A one-dimensional cluster A₂BC with contact forces

The real line holds two bosons A of mass 1, one particle B of mass 1 and one particle C of mass 4. H = Σpᵢ²/2mᵢ + Σgᵢⱼδ(xᵢ − xⱼ) over six pairs (ħ = 1), where g(AA) = −2, g(AB) = −2, g(AC) = 0 and g(BC) = −3. Is A₂BC stable, and where is the bottom E of its spectrum?

Decimal bounds, including those on the margin of stability, are rounded outwards (lower ones down, upper ones up). Percentages come from the printed bounds.

A pair of reduced mass μ has the cusp exp(−κ|x|), with κ = −μg: κ(AA) = 2 × 1/2 = 1, κ(AB) = 2 × 1/2 = 1, κ(AC) = 0 × 4/5 = 0 and κ(BC) = 3 × 4/5 = 12/5. So A₂ is bound at −½ × 1 × 2 = −1, AB is bound at −½ × 1 × 2 = −1 and BC is bound at −½ × 12/5 × 3 = −18/5.

Hall–Post: the internal kinetic energy is the sum of the pairs' relative ones with weights (mᵢ + mⱼ)/7, and each weight divides that pair's energy. That gives E ≥ −1/(2/7) − 2 × 1/(2/7) − (18/5)/(5/7) = −777/50 = −15.5400.

Barta: E is at least the least Hψ/ψ of any positive ψ. The product ψ of the six cusps cancels every δ, and decays in each gap at the rate a = Σκ of the pairs spanning it. With vᵢ = −∂ᵢ ln ψ/mᵢ, the six orderings up to reflection have
ordering | a | v | Hψ/ψ = −Σ½mv² | probability
AABC | 2, 2, 12/5 | −2, 0, −2/5, 3/5 | −2 − 2/25 − 18/25 = −14/5 | 1/3
AACB | 2, 2, 22/5 | −2, 0, −3/5, 22/5 | −2 − 18/25 − 242/25 = −62/5 | 2/11
ABAC | 2, 22/5, 12/5 | −2, −12/5, 2, 3/5 | −2 − 72/25 − 2 − 18/25 = −38/5 | 5/33
ABCA | 2, 22/5, 2 | −2, −12/5, 3/5, 2 | −2 − 72/25 − 18/25 − 2 = −38/5 | 2/11
ACAB | 2, 22/5, 22/5 | −2, −3/5, 0, 22/5 | −2 − 18/25 − 242/25 = −62/5 | 10/121
BAAC | 22/5, 22/5, 12/5 | −22/5, 0, 2, 3/5 | −242/25 − 2 − 18/25 = −62/5 | 25/363
The least value, in AACB, ACAB and BAAC, proves E ≥ −62/5 = −12.4000. The probabilities go as 1/Πa, and averaging gives E ≤ −38/5 = −7.6000.

The v need not be a gradient. Squaring ∂ᵢ + mᵢvᵢ proves E ≥ −max Σ½mv² whenever the separation speeds of two neighbours, before and after their exchange, add up to at least −2g: 4 for AA, 4 for AB, 0 for AC and 6 for BC. The optimum rounds to this, with v reversed and negated in mirror images.
ordering | v | Σ½mv²
AABC | −3.01, −1.01, −0.92, 1.23 | 8.4891
AACB | −2.05, −0.05, −0.35, 3.5 | 8.4725
ABAC | −2.72, −2.01, 1.9, 0.7 | 8.50425
ABCA | −2.47, −2.29, 0.71, 1.91 | 8.50475
ACAB | −1.64, −0.46, −0.16, 3.66 | 8.4786
BAAC | −3.57, −0.28, 1.72, 0.54 | 8.47405
In AACB, for instance, AA has 2 × 2 = 4, AC has −0.3 + 0.3 = 0 with ACAB and CB has 3.85 + 2.15 = 6 with AABC. Hence E ≥ −8.50475.

For an upper bound, let the rate in a gap depend freely on the two groups that it separates: a = 2.3 for A–ABC, 3.9 for B–A₂C, 3.3 for C–A₂B, 2.7 for A₂–BC and 4.5 for AB–AC.
ordering | probability | v | Σ½mv² | contacts Σga
AABC | 0.2399 | −2.3, −0.4, −0.6, 0.825 | 4.266 | −4.6 − 5.4 − 9.9 = −19.9
AACB | 0.2030 | −2.3, −0.4, −0.3, 3.9 | 10.51 | −4.6 − 11.7 = −16.3
ABAC | 0.1439 | −2.3, −2.2, 1.2, 0.825 | 7.146 | −4.6 − 9 = −13.6
ABCA | 0.2065 | −2.3, −2.2, 0.55, 2.3 | 8.315 | −4.6 − 13.5 = −18.1
ACAB | 0.1218 | −2.3, −0.55, 0.6, 3.9 | 11.04 | −7.8
BAAC | 0.0849 | −3.9, −0.6, 1.2, 0.825 | 9.866 | −7.8 − 9 = −16.8
The unrounded entries give E ≤ −8.0699, and sums of 3, 8 and 24 such functions, with identical particles told apart and then symmetrized, give −8.1497, −8.2038 and −8.2247 (1.5 s).

Against E ≤ −8.2247, relative gaps are 89% for Hall–Post, 51% for Barta and 3.2% for the unrounded v, whose bound is −8.4875 (50 ms). Uncertified, the optimum's multipliers (and the trial state) give probability 0.209 (0.222) to ABCA, 0.234 (0.214) to AACB and 0.166 (0.209) to AABC, the trial state's three likeliest orderings, while ⟨δ⟩ is 1.40 (1.40) for AA, 1.57 (1.48) for AB, 1.12 (1.25) for AC and 2.64 (2.57) for BC.

The same bound on the fragments gives thresholds of at least −5.0242 for A + ABC, −23/5 for A₂ + BC, −4 for C + A₂B, at least −1.0001 for B + A₂C and −1 for AB + AC. So A₂BC is stable, by at least 3.2005, or about 39% of |E|.